A spin-1 Coulomb problem with Weyl spin–orbit coupling, in a Zeeman field

In effective atomic units, H = ½p² + 0.4S·p − S_z − 1/r, with spin-1 matrices S. Enclose E, the lowest level with J_z = L_z + S_z = −1, in the 3D continuum.

Bounds are rounded outwards (lower ones down, upper ones up). Gaps and percentages come from the printed numbers.

Without the attraction, H₀ has the lowest band ½p² − √((0.4p_x)² + (0.4p_y)² + (0.4p_z − 1)²). At its minimum the spin lies along the field, and the energy is E₀ = −0.4²/2 − 1 = −1.08.

Absorbing the coupling into a matrix gauge field costs at most (0.16 + 0.16)/2, so the diamagnetic inequality gives E ≥ −0.5 − 0.16 − 1 = −1.66. Giving 0.355p² to the attraction puts its lowest level in this sector, n = 1, at −0.5/0.71. Then the band of H₀ − 0.355p² starts at −0.4²/0.58 − 1 = −37/29. Together, E ≥ −1.98009. From above, the trial function e^(−λr) with nℓ, m, spin = 1s, 0, −1 has ⟨H⟩ = 0.5λ² − λ + 1, and λ = 1 gives E ≤ 0.5.

To prove E ≥ ε, show that H − ε has no negative eigenvalue. For a share t of the kinetic energy, write H − ε = [t(p² + λ²)/2 − 1/r] + W. The bracket is diagonal in the Sturmians, which are Coulomb functions with the common exponent λ and ⟨1/r⟩ = 1, here times i^ℓ. Its entries are tλn − 1, with n = radial nodes + ℓ + 1, so only the first few are negative. If W ≥ 0, then W ≥ WP(PWP)⁻¹PW for any projector P (Aronszajn), and with P on a few Sturmians that leaves a finite matrix. For one function φ, with w = ⟨s, Wφ⟩ on each Sturmian s, the determinant changes sign, so that one negative eigenvalue is lifted, if ⟨φ, Wφ⟩ + Σw²/(tλn − 1) < 0. Sturmians left out of a table have w = 0.

Take t = 0.54, λ = 1.1 and ε = −1.51. Then the band of H₀ − 0.27p² starts at −0.4²/0.92 − 1 = −27/23. That is at least ε + tλ²/2 = −1.1833, so W ≥ 0. For the single Sturmian φ with nℓ, m, spin = 1s, 0, −1,
  Wφ = [0.506/r + 0.905 + 0.4S·p − S_z]φ.
The table has each operator's element between s and φ at λ = 1. By scaling, w is their sum with the weights 0.905/1.1 ≈ 0.82273, 0.4 and −1/1.1 ≈ −0.90909, plus 0.506 for s = φ.
s (nℓ, m, spin) | overlap | S·p | S_z | w | tλn − 1 | w²/(tλn − 1)
1s, 0, −1 | 1 | 0 | −1 | 2.238 | −0.406 | −12.34
2s, 0, −1 | −√2/2 | 0 | √2/2 | −1.225 | 0.188 | 7.982
2p, 0, −1 | 0 | −√2/2 | 0 | −0.2828 | 0.188 | 0.4254
2p, −1, 0 | 0 | √2/2 | 0 | 0.2828 | 0.188 | 0.4254
The last column and ⟨φ, Wφ⟩ = 2.238 add up to −1.3 < 0. That lifts the bracket's only negative entry, so E ≥ −1.51.

Now P takes all Sturmians with n ≤ N. The upper bound is Rayleigh–Ritz's in the same shells, with its own λ, and both are checked in interval arithmetic.
N | functions | λ | t | lower | upper | gap/binding | seconds, given λ
1 | 1 | 1.1 | 0.54 | −1.51 | 0.5 | 32 | 0.009
2 | 4 | 0.95 | 0.42 | −1.33 | −0.14 | 19 | 0.009
3 | 10 | 0.8 | 0.38 | −1.26 | −1.064 | 3.1 | 0.009
5 | 31 | 0.6 | 0.34 | −1.183 | −1.128 | 0.87 | 0.01
7 | 64 | 0.6 | 0.25 | −1.1530 | −1.1409 | 0.19 | 0.02
10 | 136 | 0.6 | 0.22 | −1.14392 | −1.14344 | 0.0076 | 0.03
14 | 274 | 0.6 | 0.22 | −1.1435753 | −1.1435726 | 4.2e-5 | 0.08
20 | 571 | 0.5 | 0.27 | −1.14357363625 | −1.14357363563 | 9.8e-9 | 0.5
The binding energy obeys 0.06357363563 ≤ E₀ − E ≤ 0.06357363625, and relative gaps use its lower end. The earlier lower bounds fall short of the best upper one by 812% (diamagnetic inequality), 1320% (shared kinetic energy) and 576% (one-function projection).

Perturbation theory from −1/2 adds 1 at first order, and −0.16 (ℓ = 1) at second order. Its total, 0.34, is above the best upper bound by 2330% of the binding energy.

Keeping only the lowest angular momenta, at N = 14 and the same λ, with t searched afresh:
max ℓ | its weight in ψ at N = 20 (uncertified) | lower | upper
0 | 3.0e-5 | −1.69 | 0.5
1 | 0.0039 | −1.29 | −0.15
2 | 0.2109 | −1.227 | −1.064
3 | 0.3116 | −1.194 | −1.110
4 | 0.2423 | −1.176 | −1.129

The best Ritz function's moments (uncertified), with the first trial's in brackets, are ⟨1/r⟩ ≈ 0.128 (1.00), ⟨r⟩ ≈ 9.14 (1.50), ⟨S·p⟩ ≈ −0.440 (0) and ⟨S_z⟩ ≈ 0.991 (−1.00).

Other levels, bounded the same way:
sector | level | lower | upper | level − E ≥ | ≤
J_z = 1 | 1 | −1.607697 | −1.607693 | −0.464124 | −0.464119
J_z = 0 | 1 | −1.227894 | −1.227893 | −0.084321 | −0.084319
J_z = 2 | 1 | −1.218581 | −1.218580 | −0.075008 | −0.075006

Varying the Zeeman field:
Zeeman field | E₀ | binding at least | at most
0 | −0.08 | 0.569642 | 0.569644
0.5 | −0.58 | 0.072928 | 0.072929
1 | −1.08 | 0.063573 | 0.063574
2 | −2.08 | 0.059455 | 0.059456
4 | −4.08 | 0.057481 | 0.057483